Which approximations are provably too low? 4 electrons in 6 orbitals of TiH₄

TiH₄, tetrahedral at the metal. Bond lengths in Å: Ti–H2, Ti–H3 1.73. We keep 4 electrons in 6 delocalized RHF/def2-SVP orbitals, named by their main parts, and freeze the other 22. Filled in the mean field: 1 = σ(Ti–H2) + σ(Ti–H3), 2 = σ(Ti–H2) − σ(Ti–H3). Empty: 3 = dz²(Ti), 4 = dx²−y²(Ti), 5 = σ*(Ti–H2) − σ*(Ti–H3), 6 = σ*(Ti–H2) + σ*(Ti–H3).
H = Σ h_pq E_pq + ½ Σ (pq|rs) (E_pq E_rs − δ_qr E_ps), where E_pq = a†_p↑ a_q↑ + a†_p↓ a_q↓. It is defined by these rounded integrals, in millihartree, with h_pq = h_qp and (pq|rs) = (qp|rs) = (rs|pq). Any others are small, and are set to zero.
h11 = −1476, h22 = −1478, h33 = −1346, h44 = −1346, h55 = −1257, h66 = −1005, h13 = −4, h16 = 31, h25 = −58, h36 = 27
(11|11) = 377, (11|22) = 384, (11|33) = 343, (11|44) = 346, (11|55) = 358, (11|66) = 335, (22|22) = 398, (22|33) = 375, (22|44) = 372, (22|55) = 390, (22|66) = 347, (33|33) = 635, (33|44) = 580, (33|55) = 541, (33|66) = 407, (44|44) = 635, (44|55) = 531, (44|66) = 418, (55|55) = 529, (55|66) = 403, (66|66) = 360
(12|12) = 148, (13|13) = 10, (14|14) = 6, (15|15) = 42, (16|16) = 62, (23|23) = 7, (24|24) = 10, (25|25) = 87, (26|26) = 48, (34|34) = 28, (35|35) = 14, (36|36) = 14, (45|45) = 20, (46|46) = 8, (56|56) = 38
(11|16) = −36, (11|25) = −8, (11|36) = −7, (22|16) = −32, (22|25) = 8, (22|36) = −8, (33|13) = 5, (33|16) = 71, (33|25) = 140, (44|13) = −5, (44|16) = 79, (44|25) = 132, (55|16) = 40, (55|25) = 109, (55|36) = −6, (66|16) = 10, (66|25) = 40
(12|15) = −66, (12|26) = −70, (12|35) = 8, (12|56) = 53, (13|16) = −4, (13|36) = 8, (14|34) = −5, (14|46) = 5, (15|23) = 4, (15|26) = 41, (15|56) = −20, (16|25) = 61, (23|35) = 7, (24|45) = 9, (26|56) = −29, (35|56) = 5

Which of several standard estimates of the lowest singlet level are too high, and which too low? A trial state can show that one is too high, but only a lower bound that one is too low. The answer is for this Hamiltonian, not the real molecule. The exact low levels and their states were computed first, by diagonalization. No proof relies on them, but they were used to pose the problem, and help to choose where to start, which bounds to try or keep and when to stop. A ket such as |2ud000⟩ is the normalized, spin-adapted configuration with those occupations n1, n2, …, where u and d are single electrons that raise and lower the running spin by ½ (Condon–Shortley phases, creators in orbital order). Numbers are shown rounded, so 0.00 need not be exactly zero, and bounds are rounded outwards. Any number whose inputs aren't all shown comes from unrounded values, and a list of the lowest or largest may stop within a tie.

Setting up
E₁ ≤ E₂ ≤ … are the levels of H on the 105 singlet configurations of 4 electrons.
Measure energies from ⟨220000|H|220000⟩ = 2h11 + 2h22 + (11|11) + (22|22) + 4(11|22) − 2(12|12) = −2·1476 − 2·1478 + 377 + 398 + 4·384 − 2·148 = −3893. The mean field of |220000⟩, F_pq = h_pq + Σ_r n_r [(pq|rr) − ½(pr|rq)], has F11 = −479, F22 = −460, F33 = 73, F44 = 74, F55 = 110 and F66 = 249, with the rest at most 4 in size.
The lowest diagonal energies:
  |220000⟩ at 0
  ⟨2ud000|H|2ud000⟩ = F33 − F22 − (22|33) + 2(23|23) = 73 + 460 − 375 + 2·7 = 172
  ⟨2u0d00|H|2u0d00⟩ = F44 − F22 − (22|44) + 2(24|24) = 74 + 460 − 372 + 2·10 = 182

The estimates (all computed, from |220000⟩)
  MP2: −21.7
  Epstein–Nesbet second order: −87²/681 − 102²/960.5 − 62²/977 − … = −33.03
  Davidson's correction: CISD gives −33.02 with the weight 0.953 on |220000⟩, and (2 − 0.9533) times that is −34.56
  linearized CCSD: −34.76
  CCSD: −33.44
  CCSD(T): −33.67

A trial state for E₁
Let ψ be the normalized lowest state in a trial space of selected configurations, with the mean μ (an upper bound), the residual r = (H − μ)ψ and the variance σ² = |r|². Select |220000⟩. Then μ = 0.0 and σ² = 27500.

To second order, E₁ ≈ −33. So try to prove E₁ < −21.7, which takes an upper bound on E₁.

Improving the trial state for E₁
Adding a configuration f, with residual r and Δ = H_ff − μ, should lower μ by the second-order gain √(Δ²/4 + r²) − Δ/2 ≈ r²/Δ. Each addition cancels its share of σ², but brings new residuals.
Candidates to add:
  |200020⟩: r = 87, Δ = 681, gain 11, share 28%
  |200002⟩: r = 48, Δ = 884, gain 2.6, share 8%
  |ud00ud⟩: r = −102, Δ = 960.5, gain 11, share 38%
  |020002⟩: r = 62, Δ = 977, gain 3.9, share 14%
This step's goal is to bring the upper bound on E₁ below −21.8. Steps of one configuration were tried first, but the best falls short of that. Add |200020⟩ and |ud00ud⟩, the best two of these for μ. Then μ = −22.56 and σ² = 9910.

Hence E₁ ≤ −22.5, which is below −21.7. So MP2 is too high.

To second order, E₁ ≈ −34.2. So try to prove E₁ < −33.03, which takes an upper bound on E₁.

Improving the trial state for E₁
Candidates to add:
  |2u00d0⟩: r = −0.129·143 − 0.108·87 = −27.8, Δ = 377, gain 2.0, share 8%
  |200002⟩: r = 0.986·48 + 0.108·65 − 0.129·38 = 49.45, Δ = 907, gain 2.7, share 25%
  |uu00dd⟩: r = 0.986·35 − 0.13·106 − 0.11·51 = 15, Δ = 850, gain 0.26, share 2%
  |u0002d⟩: r = −0.13·134 − 0.11·53 = −23, Δ = 1289, gain 0.41, share 5%
  |020020⟩: r = 0.986·42 − 0.1288·148 + 0.108·65 = 29.4, Δ = 759, gain 1.1, share 9%
  |020002⟩: r = 0.986·62 + 0.11·45 = 66, Δ = 1000, gain 4.3, share 44%
This step's goal is to bring the upper bound on E₁ below −33.1. Steps of up to six configurations were tried, but the best of each size falls short of that, so settle for a smaller one. Add all but |uu00dd⟩ and |u0002d⟩, the best four of these for μ. Then μ = −32.1 and σ² = 1700.
The largest |r| are 30 on |000022⟩, 16 on |uu00dd⟩ and 14 on |u0002d⟩. Totals above each cut:
  above 20: one configuration, gain 0.48, share 51%
  above 10: three configurations, gain 0.93, share 78%
  above 5: 10 configurations, gain 1.5, share 97%
  above 1: 14 configurations, gain 1.5, share 99.8%
This step's goal is to bring the upper bound on E₁ below −33.1. Of the cuts on |r| that were tried (20, 10 and 5), take the highest that meets the goal. Add all above 5, and then any whose new residuals are above it, which takes the trial space from seven to 18 configurations. Then μ = −33.65 and σ² = 72.8.

Hence E₁ ≤ −33.6, which is below −33.44. So Epstein–Nesbet second order and CCSD are too high.

To second order, E₁ ≈ −33.7. So try to prove E₁ > −34.76, which takes a lower bound on E₁.

A lower bound on E₁
Gershgorin's theorem, with positive weights w, comes from a square (w_g c_f ± w_f c_g)² in the amplitudes of each two coupled configurations. Outside a chosen model space, it puts H above the diagonal matrix G_f = H_ff − R_f/w_f, with R_f = Σ |H_fg| w_g over the others outside. If the model space has m configurations, then by min-max level m + 1 is at least the lowest row G_f.
Take an empty model space. Equal weights give:
  |220000⟩: 0 − (102 to |ud00ud⟩ + 87 to |200020⟩ + 62 to |020002⟩ + 181 to 12 others) = −432
  |2ud000⟩: 172 − (139 to |20u0d0⟩ + 129 to |udu00d⟩ + 72 to |u0d0ud⟩ + 259 to 11 others) = −427
  |u20d00⟩: 219 − (152 to |ud0ud0⟩ + 121 to |020u0d⟩ + 87 to |u00d20⟩ + 321 to 8 others) = −462
  |u2d000⟩: 229 − (156 to |udu0d0⟩ + 116 to |02u00d⟩ + 92 to |uud0d0⟩ + 338 to 11 others) = −473
The other 101 rows are at least −436. So E₁ ≥ −473. No weights can lift every row above a configuration's second-order energy, the lowest root of t = H_ff − Σ H_fg²/(H_gg − t), since each neighbour g needs w_g ≥ |H_fg| w_f/(H_gg − t). The lowest root, for |220000⟩, is t = 0 − 87²/(681 − t) − 102²/(960.5 − t) − 62²/(977 − t) − … = −32. To reach a target t, start at w = 1 and keep raising each weight to the first whole number above R_f/(H_ff − t).
Try the target t = −34. 21 rows fall short, the worst needing 432/34 = 13 for |220000⟩, 599/206 = 2.9 for |2ud000⟩ and 617/216 = 2.9 for |2u0d00⟩. The weights run away, as none can beat −77 (computed), the lowest level outside the model space if every coupling is made negative.

A lower bound on E₂
Bounds on E₂, E₃, E₄ and E₅ were sought with four model spaces from a greedy search, and the one below was picked for a wide gap, favouring fewer states to follow.
Take |220000⟩ as the model space. Equal weights give:
  |2ud000⟩: 172 − (139 to |20u0d0⟩ + 129 to |udu00d⟩ + 72 to |u0d0ud⟩ + 259 to 11 others) = −427
  |2u0d00⟩: 182 − (133 to |200ud0⟩ + 132 to |ud0u0d⟩ + 72 to |u00dud⟩ + 280 to 12 others) = −435
  |u20d00⟩: 219 − (152 to |ud0ud0⟩ + 121 to |020u0d⟩ + 87 to |u00d20⟩ + 321 to 8 others) = −462
  |u2d000⟩: 229 − (156.3 to |udu0d0⟩ + 116 to |02u00d⟩ + 91.9 to |uud0d0⟩ + 332 to 10 others) = −467.2
The other 100 rows are at least −317. So E₂ ≥ −468. The lowest root, for |2ud000⟩, is t = 172 − 139²/(620 − t) − 129²/(877.5 − t) − 66²/(723 − t) − … = 95. The true limit for weights is 19 (computed).
Take the target t = 0, which bisection finds to be the highest multiple of 5 that weights of up to 40 reach. 24 rows fall short, the worst needing 599/172 = 3.5 for |2ud000⟩, 617/182 = 3.4 for |2u0d00⟩ and 681/219 = 3.1 for |u20d00⟩. The weights settle at 35 for |u2d000⟩; 21 for |u20d00⟩; 17 for |2ud000⟩, |2u0d00⟩ and |uud0d0⟩; 14 for |02u00d⟩; 2 to 12 for 71 more; 1 elsewhere. For example:
  |u20d00⟩: 219 − (152·7 to |ud0ud0⟩ + 121·8 to |020u0d⟩ + 2423 to 9 others)/21 = 7
  |u2d000⟩: 229 − (156.3·12 to |udu0d0⟩ + 116·14 to |02u00d⟩ + 4359 to 11 others)/35 = 4.5
So E₂ ≥ 0. If the first level is E and the second is at least β > μ, then ⟨(H − E)(H − β)⟩ ≥ 0 gives Temple's bound E ≥ μ − σ²/(β − μ), whose last term is the loss. With β = 0, E₁ ≥ −33.65 − 72.8/33.65 = −35.82.

Improving the trial state for E₁
The largest |r| are 3.8 on |u0d020⟩, 3.2 on |0ud0ud⟩ and 3.0 on |0u00d2⟩. This step's goal is to lift the lower bound on E₁ above −34.7. Of the cuts on |r| that were tried (3 and 2), take the highest that meets the goal. Add all above 2, which takes the trial space from 18 to 25 configurations. Then μ = −33.70 and σ² = 13.6. So E₁ ≥ −33.699 − 13.6/33.7 = −34.11.

Hence E₁ ≥ −34.11, which is above −34.56. So Davidson's correction and linearized CCSD are too low.

Hence E₁ ≤ −33.69, which is below −33.67. So CCSD(T) is too high.

Result
E₁ lies in [−34.11, −33.69], which bounds each estimate's error:
  MP2, at −21.75: [11.9, 12.4], too high
  Epstein–Nesbet second order, at −33.0299: [0.65, 1.09], too high
  Davidson's correction, at −34.563: [−0.88, −0.45], too low
  linearized CCSD, at −34.756: [−1.07, −0.64], too low
  CCSD, at −33.438: [0.25, 0.68], too high
  CCSD(T), at −33.667: [0.02, 0.45], too high
Diagonalization gives E₁ = −33.71 (computed).